Raising a lower bound with T1 and T2 operators, a few at a time: the π electrons of the molecule CNC=NF, with one electron removed

The molecule C₂H₅FN₂ (SMILES CNC=NF, with its heavy atoms numbered from the left). Bond lengths in Å: C3–N4 1.27. We keep 6 electrons in 4 localized RHF/6-31G* orbitals, and freeze the other 34. Filled in the mean field: 1 = p(F), 2 = p(N2), 3 = π(C3–N4). Empty: 4 = π*(C3–N4).

Let a_p and b_p remove an up and a down electron from orbital p, and E_pq = a_p†a_q + b_p†b_q. Then H = Σ h_pq E_pq + ½ Σ (pq|rs) (E_pq E_rs − δ_qr E_ps) is defined by these rounded integrals, with h_pq = h_qp and (pq|rs) = (qp|rs) = (rs|pq). Any others are set to zero. That can drop small repulsion integrals, apart from their mean field, which we add to h. With that and the rounding, this H is only a model of the active space. Energies are in millihartree.
h11 = −2509, h22 = −2008, h33 = −2140, h44 = −1748, h12 = 9, h13 = −76, h14 = −26, h23 = −63, h24 = −33, h34 = 68
(11|11) = 899, (11|22) = 198, (11|33) = 302, (11|44) = 268, (22|22) = 603, (22|33) = 269, (22|44) = 361, (33|33) = 544, (33|44) = 479, (44|44) = 506
(13|13) = 3, (14|14) = 9, (23|23) = 11, (24|24) = 61, (34|34) = 132
(11|12) = 6, (11|13) = 5, (11|14) = 65, (11|23) = −10, (11|24) = 19, (11|34) = −52, (22|12) = 3, (22|13) = −5, (22|14) = −13, (22|23) = 8, (22|24) = −99, (22|34) = 57, (33|12) = −5, (33|13) = 2, (33|14) = −15, (33|23) = −10, (33|24) = 64, (33|34) = −71, (44|12) = −5, (44|13) = −6, (44|14) = −20, (44|23) = 12, (44|24) = 44, (44|34) = 16
(12|24) = −4, (13|23) = −3, (13|34) = −11, (14|23) = −3, (14|24) = −3, (14|34) = −8, (23|24) = 7, (23|34) = 35, (24|34) = −4

Here we take one electron away, and keep the same orbitals and geometry.

E₀ is the lowest energy of this finite-basis H for 5 electrons with total spin 1/2. ⟨H⟩ is linear in the moments γ_pq = ⟨E_pq⟩ and Γ(pq|rs) = ⟨E_pq E_rs⟩ − δ_qr γ_ps, the spin-free one- and two-electron reduced density matrices (RDMs). As H is real, we can take the state to be real, with γ_pq = γ_qp and Γ(pq|rs) = Γ(rs|pq) = Γ(qp|sr). Minimizing ⟨H⟩ over all values of the moments that meet a chosen set of necessary conditions is a semidefinite program, and gives a lower bound (the variational 2-RDM method, or bootstrap).

Our operators are the excitations E_pq, the triplet excitations M_pq = √6 b_p†a_q, the singlet pairs S_pq = b_q a_p + b_p a_q, the triplet pairs T_pq = √6 a_q a_p, the hole pairs S† and T†, and c_p = √2 a_p and c†. The square roots only clear fractions. Averaging a state over all directions of its spin leaves γ and Γ unchanged, so we always do so, for trial states too. Then γ and Γ determine the averages of our operators' products, through ⟨a_p†a_q⟩ = γ_pq/2, ⟨a_p†b_r†b_s a_q⟩ = [2Γ(pq|rs) + Γ(ps|rq)]/6 and ⟨a_p†a_r†a_s a_q⟩ = [Γ(pq|rs) − Γ(ps|rq)]/6, and the same with a and b exchanged.

The N-representability conditions that we impose are:
- Sum rules, two for the number of electrons and one for the total spin: Σ γ_pp = 5, Σ_r Γ(pq|rr) = 4γ_pq and Σ Γ(pq|qp) = −4.
- The square O†O has ⟨O†O⟩ ≥ 0 for every real combination O of the operators in a chosen basis, so that their moment matrix ⟨A†B⟩ is positive semidefinite. It has a block for each type of operator, and the constant 1 counts as type E. Complete blocks give the P (S, T), Q (S†, T†) and G (E, M) conditions.

For a cubic operator O, the three-body terms cancel in the anticommutator {O†, O} = O†O + OO†, which we take as its square. So ⟨{O†, O}⟩ ≥ 0 is one more condition on the same moments (Erdahl). Cubic operators in the basis get blocks of their own, with entries ⟨{A†, B}⟩. The blocks Ec and Ma hold the products E_pq c_r (spin 1/2) and M_pq a_r (spin 3/2), and if complete they give the T2 condition. Sc and Ta hold S_pq c_r (spin 1/2) and T_pq a_r (spin 3/2), and give T1. Not all are independent, as S_pq c_r + S_qr c_p + S_rp c_q = 0. As in the T2′ condition, block Ec can also take linear operators L′ and L″, through ⟨(O + L′)†(O + L′) + (O + L″)(O + L″)†⟩ ≥ 0.

This H is small enough to diagonalize, so we do that first. To make a trial state, we take the main kets of the exact lowest state, and optimize and round their amplitudes. This trial state, which we don't normalize, gives an upper bound. In its kets, pq creates the singlet pair a_p†b_q† + a_q†b_p†, pp creates a_p†b_p†, and a lone p creates a_p†.
ψ = 500|11 22 3⟩ − 436|11 33 2⟩ − 171|22 33 1⟩ − 103|11 22 4⟩ + 85|11 24 3⟩ + 71|11 44 2⟩ + 55|11 33 4⟩ − 42|11 44 3⟩ + 17|22 34 1⟩ − 16|24 33 1⟩ + 13|33 44 1⟩ + 12|22 44 1⟩ + 9|13 44 2⟩ + 9|14 22 3⟩ − 9|22 33 4⟩ + 8|11 34 2⟩ + 3|33 44 2⟩
Its energy is U ≈ −7888.769. The orbitals hold 1.94, 1.57, 1.41 and 0.08 electrons. By the gap we mean U minus the lower bound, and by a gain or loss a rise or fall of the lower bound. We also use E₀ to judge our progress and decide when to stop.

We start with every linear and quadratic operator in the basis. The bound is then −7890.506.

At each step we look for single operators or small groups that would rule out the current minimizer, and shortlist them, mainly by cheap estimates that use ψ. We try each candidate by solving again, and keep the one that raises the bound most per operator. Those that we show or work through are picked afterwards: the winner, and a sample that favours large gains and violations. Choices are made before rounding, and ties or very near ties are broken arbitrarily. Gains, losses and computed bounds follow from the rounded gaps, so a very small gain or loss shows as zero. Moments, matrix entries, weights and other diagnostics are each rounded from unrounded values, so they can disagree in the last digits, or show as zero when small. Numbers are computed in floating point unless they are called proved. Proved bounds are rounded outwards, and the windows between them come from the printed numbers. By the minimizer we mean the optimal moments, taken near their analytic centre if they aren't unique.

The dual solution is a certificate: it writes ⟨H⟩ as the bound plus nonnegative terms, such as weighted squares. A term's slack is its value in ψ, so the slacks add up to the gap and show where the bound, or ψ, falls short. In a tight certificate, an operator's square can therefore have a large weight only if the operator nearly annihilates ψ. A certificate's split into squares isn't unique, so squares that we quote in different places can come from different splits.

Step 1. The gap is 1.737. We try 22 candidates, and show 5.
Slack in each block or other part of the certificate, leaving out any that rounds to zero: E 0.50, M 0.67, S 0.24, S† 0.29, T† 0.04.
Terms with most slack, taking at most one from each block: the square of M34 + 0.96 M24 + 0.54 M12 − 0.33 M13 + … with weight 37 has 0.60; the square of E34 + 0.88 E22 − 0.7 E24 − 0.82 + … with weight 48 has 0.41; the square of S33† + 0.84 S11† − 0.67 S34† − 0.61 S14† + … with weight 34 has 0.15.
Gains from some candidates: M32a4, M42a4 and M43a4 → 0.106; M33a4, M42a3, M42a4 and M43a4 → 0.320; S22c3, S22c4, S33c4 and S44c3 → 0.227; S22c4 and S23c4 → 0.133; S23c4 and S24c3 → 0.097.
A larger group can help where its members can't. So when progress is slow, we may also add many of a block's operators at once, and repeatedly drop those that the certificate needs least. Of the groups along the way that are small enough for one step (never over 14) and keep over 15% of the gain that the pruning starts with, we take the one that gains most per operator. Blocks that are hardly violated or lack fewer than four operators are left out. A dash means that the operators added gain too little to be worth pruning, or that pruning left no such group. In block Ec the pruning starts from only 64 of the missing operators.
block | lowest eigenvalue if complete | missing operators | gain from all | group left by pruning | its gain | per operator
Ec | −0.034 | 72 | 1.700 | E12c4, E13c4, E22c2, E23c2, E24c2, E24c3, E24c4, E32c2, E32c3, E33c2, E34c2, E34c3, E34c4, E43c2 | 0.429 | 0.031
Ma | −0.024 | 24 | 0.733 | M33a4, M42a3, M42a4, M43a4 | 0.320 | 0.080
Sc | −0.036 | 24 | 1.598 | S14c2, S22c3, S22c4, S33c1, S33c2, S33c4, S34c2, S44c1, S44c2, S44c3 | 0.914 | 0.091
We keep S14c2, S22c3, S22c4, S33c1, S33c2, S33c4, S34c2, S44c1, S44c2 and S44c3.

If a square averages to −v at the minimizer, forcing it up to zero should raise the bound by about kv²/2, where k is its stiffness. A new operator often gains more than that, since it allows other squares too. One extra solve gives the stiffness of every square: 1/k = gᵀ(∇²Φ)⁻¹g, where g is the gradient of that average with respect to the independent moments, and Φ = −μ Σ log det is the interior-point solver's barrier, summed over the blocks and scalar inequalities, at the central path's point with μ = gap/200.

Step 2. The gap is 0.823. We try 16 candidates, and show 7.
Terms with most slack: the square of S22c4 + 0.84 S44c1 + 0.78 S34c2 − 0.7 S33c4 + … with weight 22 has 0.23; the square of E12 − 0.89 E34 + 0.83 E24 + 1.05 + … with weight 27 has 0.11.
The minimizer has γ33 = 1.420 (1.411 in ψ). For A = S33c4, B = S13c4, C = S44c2 and D = S22c3,
⟨{A†, A}⟩ = 8 − 8γ33 − 4γ44 + 4Γ(33|33) + 4Γ(33|44) = 0.1070
⟨{A†, B}⟩ = −4γ13 + 4Γ(13|33) + 2Γ(13|44) = 0.0089, ⟨{B†, B}⟩ = 4 − 2γ11 − 2γ33 − 2γ44 + 2Γ(11|33) + Γ(11|44) + 2Γ(13|31) + Γ(33|44) = 0.0465
⟨{A†, C}⟩ = −4Γ(23|43) = 0.3738, ⟨{B†, C}⟩ = −2Γ(12|34) − 2Γ(14|32) = −0.0485, ⟨{C†, C}⟩ = 8 − 4γ22 − 8γ44 + 4Γ(22|44) + 4Γ(44|44) = 1.579
⟨{A†, D}⟩ = −4Γ(23|24) = 0.2547, ⟨{B†, D}⟩ = −2Γ(12|42) = −0.039, ⟨{C†, D}⟩ = −4Γ(24|34) = 0.448, ⟨{D†, D}⟩ = 8 − 8γ22 − 4γ33 + 4Γ(22|22) + 4Γ(22|33) = 2.47
So O = A − 0.5B − 0.23C − 0.07D has ⟨{O†, O}⟩ = −0.0017, against 0.0033 in ψ.
Adding S13c4 would give the enlarged matrix the lowest eigenvalue −0.0076, whose eigenvector's square has stiffness 11000, which suggests a gain of 0.32. It gains 0.345.
Gains from other candidates: S11c2 → 0.016; S12c4 → 0.085; S23c1 → 0.011; S23c4 → 0.183; S24c1 → 0.085; S24c3 → 0.183.
We keep S13c4, which takes three electrons from p(F), π(C3–N4) and π*(C3–N4). Since S13c4 takes an electron from the nearly empty π*(C3–N4), and its adjoint puts an electron into the nearly full p(F), both nearly annihilate ψ, and its square averages to only 0.051 there. The new certificate has S13c4 in the square of S33c4 − 0.58 S44c1 − 0.53 S13c4 − 0.49 S34c2 + …, with weight 34, and its cross terms with S13c4 supply −42 of the coefficient −104 of Γ(11|34) in ⟨H⟩.

Step 3. The gap is 0.478. We try 13 candidates, and show 7.
Slack by part: E 0.109, M 0.025, S 0.047, S† 0.124, T† 0.035, Sc 0.138.
The minimizer has γ33 = 1.418 (1.411 in ψ) and Γ(23|32) = −1.005 (−1.000 in ψ; coefficient 11 in ⟨H⟩, counting every term with this moment). For A = S23c4, B = S44c3, C = S22c3 and D = S33c2,
⟨{A†, A}⟩ = 4 − 2γ22 − 2γ33 − 2γ44 + 2Γ(22|33) + Γ(22|44) + 2Γ(23|32) + Γ(33|44) = 0.03162
⟨{A†, B}⟩ = 2γ24 − 2Γ(23|34) − 2Γ(24|33) − 2Γ(24|44) = 0.1920, ⟨{B†, B}⟩ = 8 − 4γ33 − 8γ44 + 4Γ(33|44) + 4Γ(44|44) = 1.98
⟨{A†, C}⟩ = 2γ24 − 2Γ(22|24) + 2Γ(23|34) = −0.2116, ⟨{B†, C}⟩ = 4Γ(24|24) = −0.37, ⟨{C†, C}⟩ = 8 − 8γ22 − 4γ33 + 4Γ(22|22) + 4Γ(22|33) = 2.47
⟨{A†, D}⟩ = 2γ34 + 2Γ(23|42) − 2Γ(33|34) = 0.197, ⟨{B†, D}⟩ = −4Γ(24|34) = 0.44, ⟨{C†, D}⟩ = 4γ23 − 4Γ(22|23) − 4Γ(23|33) = −1.76, ⟨{D†, D}⟩ = 8 − 4γ22 − 8γ33 + 4Γ(22|33) + 4Γ(33|33) = 2.06
So O = A − 0.08B + 0.05C − 0.04D has ⟨{O†, O}⟩ = −0.0011, against 0.00094 in ψ.
Adding S23c4 would give eigenvalue −0.0044 and stiffness 13000, so we expect 0.13. It gains 0.166.
Gains from other candidates: S11c3 → 0.014; S13c2 → 0.005; S22c1 → 0.067; S23c1 → 0.010; S24c3 → 0.166; S34c1 → 0.045.
We keep S23c4, which takes three electrons from p(N2), π(C3–N4) and π*(C3–N4). The new certificate has S23c4 in the square of S23c4 + 0.29 S34c2 − 0.25 S44c3 − 0.19 S44c2 + …, with weight 61, and its cross terms with S23c4 supply 48 of the coefficient 114 of Γ(22|34) in ⟨H⟩.

Step 4. The gap is 0.312. We try 12 candidates.
Terms with most slack: the square of S34c2 + 0.45 S22c4 − 0.44 S23c4 + 0.43 S44c1 + … with weight 39 has 0.09; the square of E34 + 0.63 E24 − 0.56 E12 − 0.67 + … with weight 74 has 0.05; the square of S11† − 0.29 S12† + 0.28 S33† − 0.23 S14† + … with weight 131 has 0.05.
As a check, we then solve for each operator not yet in block Sc, with these gains: S11c2 → 0.005; S11c3 → 0.037; S11c4 → 0.026; S12c3 → 0.010; S12c4 → 0.035; S13c2 → 0.002; S14c3 → 0.045; S22c1 → 0.034; S23c1 → 0.008; S24c1 → 0.035; S24c3 → 0.000; S34c1 → 0.045.
The best of these is also the best of our candidates. We keep S14c3, which takes three electrons from p(F), π(C3–N4) and π*(C3–N4). Since S14c3 takes an electron from the nearly empty π*(C3–N4), and its adjoint puts an electron into the nearly full p(F), both nearly annihilate ψ, and its square averages to only 0.047 there. The new certificate has S14c3 in the square of S34c2 + 0.54 S22c4 − 0.54 S23c4 + 0.3 S44c3 − 0.29 S14c3 + …, with weight 36, and its cross terms with S14c3 supply −13 of the coefficient −30 of Γ(14|33) in ⟨H⟩.

Step 5. The gap is 0.267. We try 11 candidates, and show 8.
add | lowest eigenvector of the enlarged matrix | eigenvalue −v | eigenvector's square in ψ | k | kv²/2 | gain
S11c2, S23c1 | 0.6 S44c3 + 0.5 S44c1 + 0.4 S44c2 − 0.3 S34c2 + … | −0.0025 | 0.0012 | 5200 | 0.016 | 0.035
S11c3 | 0.5 S44c3 + 0.5 S33c4 + 0.5 S44c2 + 0.023 S11c3 + … | −0.00075 | 0.0012 | 14000 | 0.004 | 0.013
S11c3, S22c1 | 0.6 S44c1 + 0.5 S44c3 − 0.3 S34c2 + 0.3 S44c2 + … | −0.0035 | 0.00053 | 6300 | 0.039 | 0.082
S11c4 | 0.7 S34c2 + 0.4 S23c4 − 0.3 S33c4 − 0.03 S11c4 + … | −0.00011 | 0.00013 | 900000 | 0.005 | 0.008
S12c4 | 0.7 S23c4 − 0.5 S34c2 − 0.3 S22c4 − 0.3 S12c4 + … | −0.00028 | 0.00085 | 47000 | 0.002 | 0.003
S13c2 | 0.7 S34c2 + 0.4 S44c2 + 0.4 S44c3 − 0.021 S13c2 + … | −0.00012 | 0.00021 | 320000 | 0.002 | 0.005
S22c1 | 0.5 S23c4 + 0.4 S44c3 − 0.4 S22c4 + 0.07 S22c1 + … | −0.0014 | 0.0015 | 8700 | 0.009 | 0.016
S23c1 | 0.6 S44c3 + 0.5 S44c2 + 0.5 S33c4 + 0.06 S23c1 + … | −0.00045 | 0.00068 | 30000 | 0.003 | 0.012
We keep S11c3 and S22c1.

Step 6. The gap is 0.185. We try 8 candidates, and show 6.
Terms with most slack: the square of S23c4 − 0.94 S34c2 − 0.6 S22c4 − 0.55 S44c2 + … with weight 28 has 0.056; the square of S11† + 0.38 S33† − 0.26 S12† + 0.24 S13† + … with weight 123 has 0.026.
add | eigenvector | −v | in ψ | k | kv²/2 | gain
S11c2 | 0.7 S23c4 − 0.6 S34c2 − 0.3 S22c4 + 0.006 S11c2 + … | −0.00015 | 0.00053 | 520000 | 0.006 | 0.008
S11c4 | 0.5 S44c1 + 0.5 S13c4 + 0.3 S14c3 − 0.06 S11c4 + … | −0.00059 | 0.00022 | 70000 | 0.012 | 0.020
S12c3 | 0.5 S44c2 + 0.5 S44c3 + 0.5 S22c4 + 0.1 S12c3 + … | −0.00073 | 0.00030 | 6300 | 0.002 | 0.003
S12c4 | 0.4 S13c4 − 0.4 S33c4 + 0.4 S12c4 + 0.4 S34c2 + … | −0.00032 | 0.00038 | 34000 | 0.002 | 0.006
S23c1 | 0.6 S34c2 − 0.5 S23c4 − 0.4 S44c1 + 0.03 S23c1 + … | −0.00014 | 0.00053 | 370000 | 0.004 | 0.006
S24c1 | 0.5 S13c4 − 0.4 S33c4 − 0.4 S24c1 − 0.3 S44c3 + … | −0.00032 | 0.00040 | 31000 | 0.002 | 0.006
We keep S11c4, which takes three electrons from p(F) and π*(C3–N4).

Step 7. The gap is 0.165. We try 6 candidates, and show 5.
Slack by part: E 0.008, M 0.024, S† 0.031, T† 0.008, Sc 0.094.
add | eigenvector | −v | in ψ | k | kv²/2 | gain
S11c2 | 0.7 S23c4 + 0.4 S44c1 − 0.4 S34c2 + 0.007 S11c2 + … | −0.00022 | 0.00051 | 570000 | 0.014 | 0.014
S12c4 | 0.5 S34c2 + 0.5 S13c4 + 0.4 S14c3 + 0.3 S12c4 + … | −0.00010 | 0.00016 | 190000 | 0.001 | 0.005
S13c2 | 0.6 S23c4 − 0.4 S22c4 − 0.4 S34c2 + 0.04 S13c2 + … | −0.00020 | 0.00045 | 330000 | 0.007 | 0.010
S23c1 | 0.6 S23c4 + 0.4 S44c1 − 0.4 S34c2 − 0.04 S23c1 + … | −0.00019 | 0.00048 | 560000 | 0.010 | 0.013
S24c1 | 0.5 S13c4 + 0.5 S34c2 + 0.4 S14c3 − 0.3 S24c1 + … | −0.00010 | 0.00017 | 170000 | 0.001 | 0.005
We keep S11c2, which takes three electrons from p(F) and p(N2).

Step 8. The gap is 0.151. We try 6 candidates.
As a check, we then solve for each operator not yet in block Sc, with these gains: S12c3 → 0.001; S12c4 → 0.006; S13c2 → 0.001; S23c1 → 0.002; S24c1 → 0.006; S24c3 → 0.000; S34c1 → 0.000.
The best of these is also the best of our candidates. We keep S12c4, which takes three electrons from p(F), p(N2) and π*(C3–N4).

Step 9. The gap is 0.145. We try 3 candidates.
add | eigenvector | −v | in ψ | k | kv²/2 | gain
S12c3 | 0.6 S22c4 − 0.5 S33c4 − 0.4 S14c2 + 0.05 S12c3 + … | −0.000038 | 0.00041 | 170000 | <0.001 | 0.001
S13c2 | 0.5 S22c4 + 0.5 S34c2 − 0.4 S33c4 − 0.07 S13c2 + … | −0.000079 | 0.00023 | 210000 | 0.001 | 0.002
S23c1 | 0.7 S34c2 + 0.5 S23c4 − 0.3 S33c4 + 0.05 S23c1 + … | −0.000027 | 0.000082 | 1000000 | <0.001 | 0.004
We keep S23c1, which takes three electrons from p(F), p(N2) and π(C3–N4).

Step 10. The gap is 0.141. We try 2 candidates.
Gains from some candidates: S12c3 → 0.002; S13c2 → 0.002.
We keep S12c3, which takes three electrons from p(F), p(N2) and π(C3–N4).

With 20 operators added, the bound is −7888.908 and the gap is 0.139. We stop here, after trying one more step and undoing it, because its best candidate, M11a3, M12a3, M12a4, M13a4, M21a2, M22a4, M23a4, M31a4, M32a4, M33a4, M41a4, M42a3, M42a4 and M43a4, found by adding many operators at once and pruning them, would gain 0.006, which is only 0.0004 per operator.

To judge what completing one block would gain, we can add up kv²/2 over the negative eigenvectors that it would have at the last minimizer:
block | lowest eigenvalue | Σ kv²/2 | gain
Ec | −0.0026 | 0.21 | 0.102
Ma | −0.00087 | 0.009 | 0.011
Sc | 0 | 0 | 0.000
Ta | 0.0004 | 0 | 0.000
Completing every cubic block would leave a gap of 0.037.

To see which of the first 9 choices still matter, we take each out of the final basis in turn:
operators | gain when added | loss if removed now
S14c2, S22c3, S22c4, S33c1, S33c2, S33c4, S34c2, S44c1, S44c2, S44c3 | 0.914 | 1.557
S13c4 | 0.345 | 0.062
S23c4 | 0.166 | 0.111
S14c3 | 0.045 | 0.019
S11c3, S22c1 | 0.082 | 0.043
S11c4 | 0.020 | 0.017
S11c2 | 0.014 | 0.005
S12c4 | 0.006 | 0.010
S23c1 | 0.004 | 0.005

The sum-of-squares certificate for the conditions that we chose, rounded to rational numbers and verified in exact arithmetic, proves E₀ ≥ −7888.908. These are some of its main squares:
weight | operator | slack
59 | S33† − 0.84 S14† + 0.66 S24† − 0.15 S34† + … | 0.004
145 | S34c2 + 0.36 S23c4 + 0.2 S12c4 + 0.14 S44c2 + … | 0.004
66 | S23c4 − 0.43 S44c2 − 0.39 S22c4 − 0.38 S44c3 + … | 0.041
43 | S44c1 − 0.46 S33c4 + 0.42 S13c4 + 0.39 S44c3 + … | 0.011
21 | S33c4 − 0.74 S22c4 + 0.67 S44c3 + 0.46 S44c2 + … | 0.020
0.78 | S13c4 + 0.99 S14c3 − 0.84 S44c2 − 0.79 S22c4 + … | 0.001
The operator S14† − 0.3 S24† puts an electron into the combination of orbitals φ1 − 0.3φ2 (where φ_p is orbital p), which already holds 1.99 electrons. So its square averages to only 0.0077 in ψ, against 0.059 for S14† alone.

With the trial state, we have proved −7888.908 ≤ E₀ ≤ −7888.768, a window of 0.140. Our earlier diagonalization gave E₀ ≈ −7888.806, so the lower bound is off by 0.102 and the upper by 0.038.